Lower bounds from spin-reflection positivity for a 10-site piece of the square lattice in the Hubbard model

The sites, with one orbital each, lie on a square grid:

 1   2
 3   4   5
     6   7   8
         9  10

The 12 nearest-neighbour bonds are 1–2, 3–4–5, 6–7–8, 9–10, 1–3, 2–4, 4–6, 5–7, 7–9 and 8–10. The Hamiltonian is H = −t Σ hᵢⱼ + U Σ nᵢ↑nᵢ↓, where hᵢⱼ = Σσ (c†ᵢσ cⱼσ + h.c.) hops along a bond. Here t = 1 and U = 3, so energies are in units of t.

E(M) is the lowest energy of this finite lattice model with 10 electrons and Sᶻ = M, that is, with total spin at least M. We certify these energies and the spin gap.

Bounds are rounded outwards (lower ones down, upper ones up), unless marked ≈. Differences and percentages come from the printed numbers, and errors marked < are rounded up.

Sites 2, 3, 5, 6, 8 and 9 form one sublattice, against four in the other, and we start from half the difference, M = 1. Exchange particles and holes for the down spins, with a sign on one sublattice. A state becomes a 210×210 matrix W, indexed by the occupations a of six up electrons and b of six down holes. H acts as L(W) = TW + WT + D∘W, where T is the spinless hopping, ∘ multiplies entries, and D(a, b) = 18 − 3a·b. The cross term is minus a Gram matrix.

Replacing a Hermitian W by |W| can't raise that term and changes no other, so some lowest state has W₀ ⪰ 0 (Lieb). If W ≻ 0 and L(W) ⪰ eW, then E(1) tr(W₀W) = tr(W₀L(W)) ≥ e tr(W₀W). This matrix form of Barta's bound needs only 210×210 factorizations for 44,100 amplitudes. The one-electron levels are ±2.613, ±2, ±1.082 and 0 (four times). W = 1 has L(W) = 2T, so the lowest six give e ≈ 2×(−5.695) = −11.390. The best determinant found gives −6.23153 and a converged Lanczos vector −6.76472. Errors below are measured from the latter, as shares of the correlation energy between the two, 0.53319.

The matrix exp(−βT) is a projected spin-density-wave state, and multiplying its entries by exp(−gD), a Gutzwiller factor, keeps it positive. With tr W² = 1 and δ = 10⁻⁷ added to the diagonal, the largest e and the Rayleigh quotient bracket E(1) (a dash is below −100):

β | g = 0 | g = 0.05 | g = 0.1 | g = 0.2 | g = 0.3
0.3 | [−8.2, −5.1] | [−8.5, −4.7] | [−8.8, −4.3] | [−9.3, −3.5] | [−9.8, −2.7]
0.5 | [−13.4, −6.15] | [−7.71, −6.01] | [−7.9, −5.7] | [−8.5, −4.9] | [−9.1, −4.0]
0.7 | [−47, −6.29] | [−13.1, −6.40] | [−7.46, −6.32] | [−8.0, −5.7] | [−8.6, −4.8]
1.5 | [–, −5.7] | [−38, −6.20] | [−14.1, −6.51] | [−8.1, −6.55] | [−8.2, −5.97]
3 | [–, −5.2] | [−47, −5.88] | [−23, −6.28] | [−13.6, −6.52] | [−11.2, −6.11]
10 | [–, −5.2] | [−71, −5.80] | [−88, −6.21] | [–, −6.48] | [–, −6.10]

The best lower bound here, at β = 0.7 and g = 0.1, errs by 130%, and the best upper bound, at β = 1.5 and g = 0.2, by 40%. Lanczos vectors grown from W = 1 needn't be positive, so δ is tuned for their lower bounds.

steps | least eigenvalue of W | δ | E(1) ≥ | error | E(1) ≤ | error
4 | −0.01 | 0.03 | −7.98 | 228% | −6.093 | 126%
8 | −0.003 | 0.03 | −7.47 | 132% | −6.662 | 19%
12 | −0.004 | 0.03 | −8.34 | 295% | −6.722 | 8.0%
16 | −7×10⁻⁴ | 0.01 | −7.52 | 142% | −6.7583 | 1.2%
24 | −5×10⁻⁶ | 0.001 | −7.01 | 46% | −6.76468 | 0.0075%
32 | 3×10⁻⁵ | 10⁻⁵ | −6.7661 | 0.26% | −6.76472 | <0.002%

After 76 Lanczos steps, W's eigenvalues begin 0.783, 0.266, 0.266, 0.244 and 0.153. With δ = 10⁻⁷ it proves −6.76474 ≤ E(1) ≤ −6.76472, in 0.1 s. Other sectors go the same way.

M | size of W | free electrons | E(M) ≥ | E(M) ≤ | E(M) − E(M − 1)
0 | 252 | −11.390 | −6.7648 | −6.7647 | –
1 | 210 | −11.390 | −6.7648 | −6.7647 | [−0.0001, 0.0001]
2 | 120 | −11.390 | −6.4537 | −6.4535 | [0.3110, 0.3113]
3 | 45 | −9.226 | −5.3556 | −5.3555 | [1.0979, 1.0982]
4 | 10 | −5.226 | −3.0317 | −3.0316 | [2.3238, 2.3240]
5 | 1 | 0.000 | 0.0000 | 0.0000 | [3.0316, 3.0317]

So E(1) belongs to a triplet, no state lies more than 0.0001 below it, and the lowest state of higher spin is 0.3110 to 0.3113 above it, against 0.000 for free electrons.